A donor with 37 nuclei, in a field

An electron spin 1/2 has H = 100 Sᶻ + Σ A S·I (model values, MHz) with 1 × ³¹P (I = 1/2, A = 30), 6 × ²⁹Si (I = 1/2, A = 12), 6 × ²⁹Si (I = 1/2, A = 8) and 24 × ²⁹Si (I = 1/2, A = 6). Bound the lowest energy E at M = Sᶻ + Σ Iᶻ = −8, 0 and 13.

Bounds are rounded outwards (lower ones down, upper ones up), and the pieces' minima and the coefficients in Hψ/ψ are rounded down. Gains and percentages come from the printed bounds.

A star of bonds has no sign problem, so by Perron–Frobenius each group's total spin K is maximal in the lowest state, K = (1/2, 3, 3, 12). Give each a piece A S·K + βSᶻ − μm, with m = Sᶻ + Kᶻ. These sum to H − μM if Σβ = 100 + 3μ, and then E ≥ μM + the sum of their minima. Their lower Breit–Rabi levels are −A/4 − μm − ½√(A²(K+½)² + 2Aβm + β²), or AK/2 ± β/2 − μm in the stretched states m = ±(K+½). With μ = 0, β = (57, 26, 17, 0) gives E ≥ −39.707 − 34.623 − 22.935 − 39.000 = −136.265 at every M.

Barta's bound is E ≥ min Hψ/ψ for any ψ > 0, with the off-diagonal elements made negative. View a group as 2K qubits with n up, and take ψ = Π zⁿ. To the diagonal energy, flip-flops add −Σ|A|z(2K − n)/2 with the electron up, and −Σ|A|n/(2z) with it down.

M = −8. The basis state Sᶻ = −1/2, Kᶻ = (1/2, 3, 1, −12) gives E ≤ −(100 + 30×1/2 + 12×3 + 8×1 − 6×12)/2 = −43.5. With μ = −2.4 the minima are:
  A = 30, β = 7, at m = 0: −7.5 − ½√(30² + 7²) ≥ −22.903
  A = 12, β = 16, at m = −3/2: −3 − 3.6 − ½√(42² − 576 + 16²) ≥ −25.600
  A = 8, β = 16.8, at m = −3/2: −2 − 3.6 − ½√(28² − 403.2 + 16.8²) ≥ −18.475
  A = 6, β = 53, at m = −13/2: −1.5 − 15.6 − ½√(75² − 4134 + 53²) ≥ −49.888
So E ≥ −22.903 − 25.600 − 18.475 − 49.888 + 19.2 = −97.666. With z = (1.3, 1.3, 0.79, 0.5), Hψ/ψ is at least:
  electron up, Σn = 10: −144.76 + 34.5n₁ + 13.8n₂ + 7.16n₃ + 4.5n₄, least at (0, 0, 0, 10): −99.76
  electron down, Σn = 11: 23.5 − 26.539n₁ − 10.616n₂ − 9.064n₃ − 9n₄, least at (1, 6, 4, 0): −102.991
So E ≥ −102.991 by Barta. Diagonalizing 183 states certifies [−76.407, −76.406], with ⟨Kᶻ⟩ ≈ (0.10, −0.33, −1.07, −6.54).

M = 0. The basis state Sᶻ = −1/2, Kᶻ = (1/2, 3, 3, −6) gives E ≤ −(100 + 30×1/2 + 12×3 + 8×3 − 6×6)/2 = −69.5. With μ = −1.8 the minima are:
  A = 30, β = 16.6, at m = 0: −7.5 − ½√(30² + 16.6²) ≥ −24.644
  A = 12, β = 14, at m = 1/2: −3 + 0.9 − ½√(42² + 168 + 14²) ≥ −25.166
  A = 8, β = 14, at m = −1/2: −2 − 0.9 − ½√(28² − 112 + 14²) ≥ −17.631
  A = 6, β = 50, at m = −3/2: −1.5 − 2.7 − ½√(75² − 900 + 50²) ≥ −46.700
So E ≥ −24.644 − 25.166 − 17.631 − 46.700 = −114.141. With z = (1.67, 1.67, 1.67, 1.67), Hψ/ψ is at least:
  electron up, Σn = 18: −268.99 + 40.05n₁ + 16.02n₂ + 10.68n₃ + 8.01n₄, least at (0, 0, 0, 18): −124.81
  electron down, Σn = 19: 23.5 − 23.983n₁ − 9.593n₂ − 6.396n₃ − 4.797n₄, least at (1, 6, 6, 6): −125.199
So E ≥ −125.199 by Barta. Diagonalizing 196 states certifies [−95.372, −95.371], with ⟨Kᶻ⟩ ≈ (0.27, 1.03, 0.38, −1.37).

M = 13. The basis state Sᶻ = −1/2, Kᶻ = (1/2, 3, 3, 7) gives E ≤ −(100 + 30×1/2 + 12×3 + 8×3 + 6×7)/2 = −108.5. With μ = −1.1 the minima are:
  A = 30, β = 41, at m = 0: −7.5 − ½√(30² + 41²) ≥ −32.902
  A = 12, β = 9.7, at m = 5/2: −3 + 2.75 − ½√(42² + 582 + 9.7²) ≥ −24.949
  A = 8, β = 9, at m = 3/2: −2 + 1.65 − ½√(28² + 216 + 9²) ≥ −16.790
  A = 6, β = 37, at m = 15/2: −1.5 + 8.25 − ½√(75² + 3330 + 37²) ≥ −44.054
So E ≥ −32.902 − 24.949 − 16.790 − 44.054 − 14.3 = −132.995. With z = (3.3, 5.2, 8.3, 11), Hψ/ψ is at least:
  electron up, Σn = 31: −1251.4 + 64.5n₁ + 37.2n₂ + 37.2n₃ + 36n₄, least at (0, 6, 1, 24): −127
  electron down, Σn = 32: 23.5 − 19.546n₁ − 7.154n₂ − 4.482n₃ − 3.273n₄, least at (1, 6, 6, 19): −128.049
So E ≥ −128.049 by Barta. Diagonalizing 85 states certifies [−118.9218, −118.9217], with ⟨Kᶻ⟩ ≈ (0.44, 2.54, 2.35, 8.11).

Each bound's distance from the upper end of E's enclosure, relative to that end's gain below the basis state. The last two bounds optimize a log ψ that is quadratic in the n's:
M | gain | pieces | Barta | quadratic, lower | quadratic, upper
−8 | 32.906 | 65% | 81% | −76.73 (0.98%) | −76.404 (<0.01%)
0 | 25.871 | 73% | 115% | −96.06 (2.7%) | −95.367 (0.015%)
13 | 10.4217 | 135% | 88% | −119.86 (9.0%) | −118.9143 (0.071%)